Inner projections for two electrons on a 3-sphere

Two electrons on the surface of a 3-sphere in ℝ⁴ have H = −½(∇₁² + ∇₂²) + V, with V = 5/r along the chord r, for unit radius. For a radius of 5 bohr the energy is E/25 hartree. E is the second level of symmetry ³P°, whose states are functions of r times z₁ − z₂.

Bounds are rounded outwards (lower ones down, upper ones up). Gaps come from the printed numbers.

Write the state as f(r) times the free state with orbital momenta 0 and 1. On f, H = 3/2 + K + V, and means ⟨…⟩ have the weight r⁴(4 − r²)^(1/2) on [0, 2]. Here Krᵏ = ¼k(k + 6) rᵏ − k(k + 3) rᵏ⁻², so Kr = −4/r + (7/4)r and Kr² = −10 + 4r². Its levels are 0, 4, 10, 18, … ⟨Krᵏ⟩ = 0 and ⟨r⟩ = μ = (512/105)/π ≈ 1.552140 give ⟨r⁻¹⟩ = (7/16)μ, ⟨r²⟩ = 5/2, ⟨r³⟩ = (8/3)μ, ⟨r⁴⟩ = 7 and ⟨r⁵⟩ = (256/33)μ.

Schwarz's inequality gives V ≥ |g⟩⟨g|/⟨g²/V⟩ for any g. Choosing g = (K − ε)f makes this weaker repulsion solvable: it lifts as many of K's levels above ε as the quadratic form G = ⟨fg⟩ + ⟨g²/V⟩ has negative directions. Try f = 1 − (2/5)r², with Kf = 4 − (8/5)r² and 1/V = r/5:
⟨f²⟩ = ⟨1 − (4/5)r² + (4/25)r⁴⟩ = 1 − 2 + 28/25 = 3/25
⟨rf²⟩ = ⟨r − (4/5)r³ + (4/25)r⁵⟩ = μ − (32/15)μ + (1024/825)μ = (89/825)μ.
So G ≈ 0.033489(ε − 4)² − 0.12000(ε − 4), negative from 4.000 to 7.583. Hence E − 3/2 ≥ 7.583.

At ε = 7.952, one of two levels must be lifted:
f = 1 + 5.037r − 3.431r²
g = −20.148/r + 26.358 − 31.239474r + 13.559312r²
⟨fg⟩ ≈ −8.833330
⟨g²/V⟩ ≈ 8.833067.
G ≈ −0.000263 < 0, so E − 3/2 ≥ 7.952. Bazley's projection on 2, 3, 4, 8 and 16 of K's eigenfunctions gives 7.852, 7.959, 7.9740, 7.98153 and 7.982145.

Building f from the first n of 1, r, r², …, with Rayleigh–Ritz in the same, encloses E − 3/2. Gaps are relative to V's shift of this level, about 3.98.
n | lower | upper | gap | time
3 | 7.952 | 8.004 | 1.3% | 10 ms
4 | 7.98211 | 7.98222 | 0.0028% | 10 ms
6 | 7.9821941756 | 7.9821941769 | 3.3×10⁻⁸% | 20 ms
So 9.4821941756 ≤ E ≤ 9.4821941769.